The Ising ferromagnet in a field on the bilayer honeycomb lattice, from its Lee–Yang zeros

The infinite bilayer honeycomb lattice has sites A, B, C and D in each cell (r₁,r₂). The bonds are A–B, A–C, A–C(−1,0), A–C(0,−1), B–D, B–D(−1,0), B–D(0,−1), C–D and their translates, where a bare letter means cell 0. Relative to all spins up, each bond of unlike spins has weight u = e^(−2βJ) = 2/5, and each down spin z = e^(−2βh) = 2/3. Bound p = lim (ln Z)/N per site.

Bounds, including that on the zeros' angle, are rounded outwards (lower ones down, upper ones up). Gaps come from the printed numbers.

By Lee and Yang all zeros lie at z = e^(iθ), so p is the mean of g(x) = ½ ln(1/9 + (2/3)x) over x = 2 − 2cos θ in [0, 4], and g's derivatives alternate in sign. The cluster expansion p = Σ bₖzᵏ gives cₖ = ⟨cos kθ⟩ = −k bₖ, and then ⟨x⟩ = 2 − 2c₁, ⟨x²⟩ = 6 − 8c₁ + 2c₂, and so on.

A cell has four sites of coordination 4, eight bonds, no triangles and three four-rings. Expanding the density of down spins on Weitz's tree of self-avoiding walks gives:
b₁ = u⁴, so c₁ = −16/625
b₂ = 2u⁶ − (5/2)u⁸, so c₂ ≈ −0.01311
b₃ = 6u⁸ − 16u¹⁰ + (31/3)u¹², so c₃ ≈ −0.007283
b₄ = (3/4)u⁸ + 19u¹⁰ − (173/2)u¹² + 119u¹⁴ − (105/2)u¹⁶, so c₄ ≈ −0.005318
b₅ = 6u¹⁰ + 55u¹² − 428u¹⁴ + 958u¹⁶ − 890u¹⁸ + (1496/5)u²⁰, so c₅ ≈ −0.003783
b₆ = (3/2)u¹⁰ + (61/2)u¹² + (243/2)u¹⁴ − (3915/2)u¹⁶ + (39067/6)u¹⁸ − (19245/2)u²⁰ + (13501/2)u²² − (5506/3)u²⁴, so c₆ ≈ −0.003044
The next cₖ are about −0.00235, −0.00194, −0.00159, −0.00137, −0.00119.

For k = 0, 1, …, the moments mₖ = ⟨xᵏ⟩ begin 1, 1282/625, 482702/78125, then about 20.6253, 72.2391, 260.163. The means of (4 − x)xᵏ begin 1218/625, 158298/78125, then about 4.08906, 10.2620, 28.7934. These means, and the rules and series below, use the unrounded cₖ.

A Gauss, Radau or Lobatto rule replaces the spectrum by a few weighted nodes with the same moments up to order K, fixing none, one or both ends of x's range as nodes. The others are the roots of a polynomial that is orthogonal under the weight which vanishes at those ends. The rule integrates a Hermite interpolant of g, whose remainder has one sign, so rules with a node at 0 give lower bounds and the others upper bounds.
K = 1: Lobatto gives (609/1250) g(0) + (641/1250) g(4) ≈ −0.5352 + 0.2620, so p ≥ −0.274.
   Gauss gives g(1282/625), so p ≤ 0.196.
K = 2: Radau gives 0.3190 g(0) + 0.6810 g(3.012) ≈ −0.3505 + 0.2557, so p ≥ −0.095.
   Radau gives 0.6583 g(1.040) + (873/2555) g(4) ≈ −0.072 + 0.175, so p ≤ 0.103.
K = 3: Lobatto gives 0.2362 g(0) + 0.5066 g(2.018) + 0.2572 g(4) ≈ −0.259 + 0.095 + 0.131, so p ≥ −0.033.
   Gauss, from the roots of x² − 4.034x + 2.096, gives 0.4878 g(0.6126) + 0.5122 g(3.421) ≈ −0.1597 + 0.2233, so p ≤ 0.064.
K = 4: Radau, from the roots of x² − 5.0202x + 5.0666, gives 0.18705 g(0) + 0.4017 g(1.399) + 0.41125 g(3.6210) ≈ −0.2055 + 0.0086 + 0.1905, so p ≥ −0.007.
   Radau, from the roots of x² − 3.0320x + 1.0542, gives 0.38631 g(0.4006) + 0.40794 g(2.6314) + 0.20575 g(4) ≈ −0.1878 + 0.1272 + 0.1051, so p ≤ 0.045.

Gaps are relative to the last row's midpoint, p ≈ 0.0212, and K = 9 is skipped.
K | p ≥ | p ≤ | gap/p
5 | 0.006 | 0.035 | 137%
6 | 0.012 | 0.029 | 80%
7 | 0.0163 | 0.0257 | 44%
8 | 0.0183 | 0.0239 | 26%
10 | 0.0201 | 0.0222 | 9.9%
11 | 0.0205 | 0.0218 | 6.1%
These rules and 11 exact moments took 1 s. Up to K = 4 the lower rules don't beat the trivial p ≥ 0. The cluster expansion begins with about 0.01707 + 0.002913 + 0.0007193 + 0.0002626 ≈ 0.02096. Over a range of z, until the bounds grow wide, K = 8 gives:
z | p ≥ | p ≤
1/10 | 0.002628 | 0.002629
1/4 | 0.006853 | 0.006855
1/2 | 0.01464 | 0.01507

The magnetization is M = ⟨(5/9)/(1/9 + (2/3)x)⟩. That function's derivatives have the opposite signs, so the K = 11 rules swap sides and give 0.931 ≤ M ≤ 0.961. The lowest node of the upper rule for p, x = 0.0715, proves that zeros come within 0.269 radians of z = 1.